One electron on the bare nuclei of C₅H₄O₃ (SMILES O=C(O)c1ccco1)

The 12 nuclei of C₅H₄O₃ are fixed by this idealized Z-matrix, in bohr and degrees:
O1
C2 O1 2.3
O3 C2 2.55 O1 119.5
C4 C2 2.7 O1 129 O3 180
C5 C4 2.6 C2 132.5 O1 180
C6 C5 2.7 C4 107 C2 180
C7 C6 2.6 C5 106 C4 0
O8 C7 2.55 C6 110.5 C5 0
H9 O3 1.85 C2 102.5 O1 0
H10 C5 2.05 C4 125.5 C2 0
H11 C6 2.05 C5 127.5 C4 180
H12 C7 2.05 C6 134 C5 180
One nonrelativistic electron in ℝ³ has H = −½Δ − Σ Zᵢ/rᵢ in atomic units. We enclose the deepest levels of this ion, C₅H₄O₃⁵⁷⁺.

Bounds are rounded outwards (lower ones down, upper ones up). Percentages come from the printed numbers.

Near a nucleus Z, the other 11 attract by Φ + U₁ + U₂ + …, where the multipole Uₗ has the angular mean square (Mₗrˡ)²/(2l+1), so M₁ is the field. Its 1s level should be near e = −Z²/2 − Φ. Distances are shown rounded, but all sums use them unrounded.
O1: Φ = 6/2.3 + 8/4.19 + 6/4.52 + 6/6.97 + 6/8.72 + 6/7.91 + 8/5.43 + 1/4.09 + 1/7.91 + 1/10.7 + 1/9.28 ≈ 10.198, so e ≈ −42.198. The fields, 1.1 from C2, 0.46 from O3, 0.29 from C4, 0.27 from O8 and 7 more, combine to M₁ = 2.25; M₂ = 0.627 and M₃ = 0.225.
C2: Φ = 8/2.3 + 8/2.55 + 6/2.7 + 6/4.85 + 6/6.93 + 6/6.71 + 8/4.58 + 1/3.46 + 1/5.62 + 1/8.88 + 1/8.43 ≈ 14.279, so e ≈ −32.279. The fields, 1.5 from O1, 1.2 from O3, 0.82 from C4, 0.38 from O8 and 7 more, combine to M₁ = 0.231; M₂ = 0.857 and M₃ = 0.471.
O3: Φ = 8/4.19 + 6/2.55 + 6/4.34 + 6/5.41 + 6/7.99 + 6/8.50 + 8/6.77 + 1/1.85 + 1/5.20 + 1/9.68 + 1/10.4 ≈ 10.324, so e ≈ −42.324. The fields, 0.92 from C2, 0.46 from O1, 0.32 from C4, 0.29 from H9 and 7 more, combine to M₁ = 1.90; M₂ = 0.480 and M₃ = 0.190.
C4: Φ = 8/4.52 + 6/2.7 + 8/4.34 + 6/2.6 + 6/4.26 + 6/4.18 + 8/2.62 + 1/5.85 + 1/4.14 + 1/6.25 + 1/6.07 ≈ 14.780, so e ≈ −32.780. The fields, 1.2 from O8, 0.89 from C5, 0.82 from C2, 0.42 from O3 and 7 more, combine to M₁ = 0.438; M₂ = 0.769 and M₃ = 0.305.
C5: Φ = 8/6.97 + 6/4.85 + 8/5.41 + 6/2.6 + 6/2.7 + 6/4.23 + 8/4.24 + 1/7.22 + 1/2.05 + 1/4.27 + 1/6.27 ≈ 12.716, so e ≈ −30.716. The fields, 0.89 from C4, 0.82 from C6, 0.44 from O8, 0.33 from C7 and 7 more, combine to M₁ = 1.75; M₂ = 0.549 and M₃ = 0.225.
C6: Φ = 8/8.72 + 6/6.93 + 8/7.99 + 6/4.26 + 6/2.7 + 6/2.6 + 8/4.23 + 1/9.75 + 1/4.27 + 1/2.05 + 1/4.29 ≈ 11.670, so e ≈ −29.670. The fields, 0.89 from C7, 0.82 from C5, 0.45 from O8, 0.33 from C4 and 7 more, combine to M₁ = 1.89; M₂ = 0.515 and M₃ = 0.224.
C7: Φ = 8/7.91 + 6/6.71 + 8/8.50 + 6/4.18 + 6/4.23 + 6/2.6 + 8/2.55 + 1/10.0 + 1/6.23 + 1/4.16 + 1/2.05 ≈ 12.134, so e ≈ −30.134. The fields, 1.2 from O8, 0.89 from C6, 0.34 from C4, 0.33 from C5 and 7 more, combine to M₁ = 2.03; M₂ = 0.596 and M₃ = 0.293.
O8: Φ = 8/5.43 + 6/4.58 + 8/6.77 + 6/2.62 + 6/4.24 + 6/4.23 + 6/2.55 + 1/8.02 + 1/6.22 + 1/6.20 + 1/3.90 ≈ 12.144, so e ≈ −44.144. The fields, 0.92 from C7, 0.87 from C4, 0.34 from C6, 0.33 from C5 and 7 more, combine to M₁ = 1.84; M₂ = 0.545 and M₃ = 0.222.

Cutting space into disjoint balls and their exterior, with Neumann conditions, lowers every level. For a nucleus alone in a ball of radius d, the slopes of hydrogen's regular s and p solutions at Zd give floors, in units of Z²: O (d = 0.7) has its first two levels above −0.503×64 and −0.181×64; C (d = 0.8) has its first two levels above −0.509×36 and −0.193×36; H (d = 0.5) has no level under −3.056. In C4's ball the others attract by at most Σ Z/(distance − 0.8) ≈ 8/3.72 + 6/1.9 + 8/3.54 + 6/1.8 + 6/3.46 + 6/3.38 + 8/1.82 + 1/5.05 + 1/3.34 + 1/5.45 + 1/5.27, which rounds up to 19.7. The exterior's potential is harmonic, so it is lowest on some ball's surface. For each ball, here are that attraction, the floors under its first two levels, and the floor under the potential on its surface.
ball | others | first | second | surface
O1 | 12.5 | −44.7 | −24.1 | −24.0
C2 | 19.5 | −37.9 | −26.5 | −27.0
O3 | 12.7 | −44.9 | −24.3 | −24.2
C4 | 19.7 | −38.1 | −26.7 | −27.2
C5 | 16.6 | −35.0 | −23.6 | −24.1
C6 | 15.2 | −33.6 | −22.2 | −22.7
C7 | 16.0 | −34.4 | −23.0 | −23.5
O8 | 15.2 | −47.4 | −26.8 | −26.7
H9 (the worst H) | 14.9 | −18.0 | – | −16.9
So at most 8 levels lie under ρ = −27.2, set by C4's surface, and the ground energy is at least −47.4, against −1682 for the united atom.

With that count, Temple's lower bound lies about σ²/(−27.2 − e) under the energy of a trial function with variance σ². A plain 1s has σ² ≈ M₁²/Z² + 9M₂²/2Z⁴ + 45M₃²/Z⁶. The factor 1 + Σ Uₗ(1/(lZ²) + r/((l+1)Z)), over l ≤ L, cancels those multipoles and gains about 9M₁²/4Z⁴ + 15M₂²/2Z⁶ + 525M₃²/8Z⁸.
O1: σ² ≈ 2.25²/64 + 0.627²/910 + 0.225²/5825 ≈ 0.080, and with every remainder bounded it is at most 0.080, costing 0.080/15.0 = 0.0053. Polarizing gains 0.0028 + 1.1×10⁻⁵ + 2.0×10⁻⁷, and leaves σ² ≤ 0.00071, 7.5×10⁻⁵, 6.2×10⁻⁵ for L = 1, 2, 3.
C2: σ² ≈ 0.231²/36 + 0.857²/288 + 0.471²/1037 ≈ 0.0042, and with every remainder bounded it is at most 0.0045, costing 0.0045/5.08 = 0.00089. Polarizing gains 9.3×10⁻⁵ + 0.00012 + 8.7×10⁻⁶, and leaves σ² ≤ 0.0030, 0.00029, 3.0×10⁻⁵ for L = 1, 2, 3.
O3: σ² ≈ 1.90²/64 + 0.480²/910 + 0.190²/5825 ≈ 0.057, and with every remainder bounded it is at most 0.057, costing 0.057/15.1 = 0.0038. Polarizing gains 0.0020 + 6.6×10⁻⁶ + 1.4×10⁻⁷, and leaves σ² ≤ 0.00040, 4.1×10⁻⁵, 3.2×10⁻⁵ for L = 1, 2, 3.
C4: σ² ≈ 0.438²/36 + 0.769²/288 + 0.305²/1037 ≈ 0.0075, and with every remainder bounded it is at most 0.0077, costing 0.0077/5.58 = 0.0014. Polarizing gains 0.00033 + 9.5×10⁻⁵ + 3.6×10⁻⁶, and leaves σ² ≤ 0.0023, 0.00012, 1.5×10⁻⁵ for L = 1, 2, 3.
C5: σ² ≈ 1.75²/36 + 0.549²/288 + 0.225²/1037 ≈ 0.086, and with every remainder bounded it is at most 0.087, costing 0.087/3.52 = 0.025. Polarizing gains 0.0053 + 4.8×10⁻⁵ + 2.0×10⁻⁶, and leaves σ² ≤ 0.0017, 0.00032, 0.00025 for L = 1, 2, 3.
C6: σ² ≈ 1.89²/36 + 0.515²/288 + 0.224²/1037 ≈ 0.10, and with every remainder bounded it is at most 0.11, costing 0.11/2.47 = 0.045. Polarizing gains 0.0062 + 4.3×10⁻⁵ + 2.0×10⁻⁶, and leaves σ² ≤ 0.0018, 0.00038, 0.00033 for L = 1, 2, 3.
C7: σ² ≈ 2.03²/36 + 0.596²/288 + 0.293²/1037 ≈ 0.12, and with every remainder bounded it is at most 0.12, costing 0.12/2.93 = 0.041. Polarizing gains 0.0072 + 5.7×10⁻⁵ + 3.4×10⁻⁶, and leaves σ² ≤ 0.0023, 0.00056, 0.00045 for L = 1, 2, 3.
O8: σ² ≈ 1.84²/64 + 0.545²/910 + 0.222²/5825 ≈ 0.053, and with every remainder bounded it is at most 0.054, costing 0.054/16.9 = 0.0032. Polarizing gains 0.0019 + 8.5×10⁻⁶ + 1.9×10⁻⁷, and leaves σ² ≤ 0.00039, 3.8×10⁻⁵, 2.7×10⁻⁵ for L = 1, 2, 3.

Lehmann's method treats the 8 functions together: if (H−λ)(H−ρ) is negative on the span of m of them, m levels lie between λ and ρ. Terms between sites are bounded by Cauchy–Schwarz. This and Ritz's upper bounds take 1.2 s of interval arithmetic. The table has each level's enclosure without polarization, its widths before rounding as L grows, and the best enclosure.
level | near | L=0 | widths at L=1, 2, 3 | best | width/Φ
1 | O8 | [−44.1471, −44.1438] | 2×10⁻⁵, 2×10⁻⁶, 1×10⁻⁶ | [−44.145773, −44.145770] | 2×10⁻⁵%
2 | O3 | [−42.3280, −42.3242] | 3×10⁻⁵, 2×10⁻⁶, 2×10⁻⁶ | [−42.326219, −42.326216] | 3×10⁻⁵%
3 | O1 | [−42.2030, −42.1975] | 5×10⁻⁵, 4×10⁻⁶, 4×10⁻⁶ | [−42.200394, −42.200389] | 5×10⁻⁵%
4 | C4 | [−32.7814, −32.7799] | 0.0004, 2×10⁻⁵, 4×10⁻⁶ | [−32.780412, −32.780407] | 3×10⁻⁵%
5 | C2 | [−32.27978, −32.27889] | 0.0006, 6×10⁻⁵, 8×10⁻⁶ | [−32.279127, −32.279118] | 6×10⁻⁵%
6 | C5 | [−30.741, −30.716] | 0.0005, 8×10⁻⁵, 6×10⁻⁵ | [−30.72174, −30.72167] | 0.0006%
7 | C7 | [−30.174, −30.133] | 0.0008, 0.0002, 0.0001 | [−30.1411, −30.1408] | 0.002%
8 | C6 | [−29.711, −29.670] | 0.0007, 0.0001, 0.0001 | [−29.6765, −29.6763] | 0.002%

The O levels spread over at least 1.94, from O8 up to O1. The C levels spread over at least 3.10, from C4 up to C6. To more digits C7's e is in [−30.1336531, −30.1336530], so level 7 lies between 0.00714 and 0.00745 below it. The balls' −47.4 was 7.4% too low.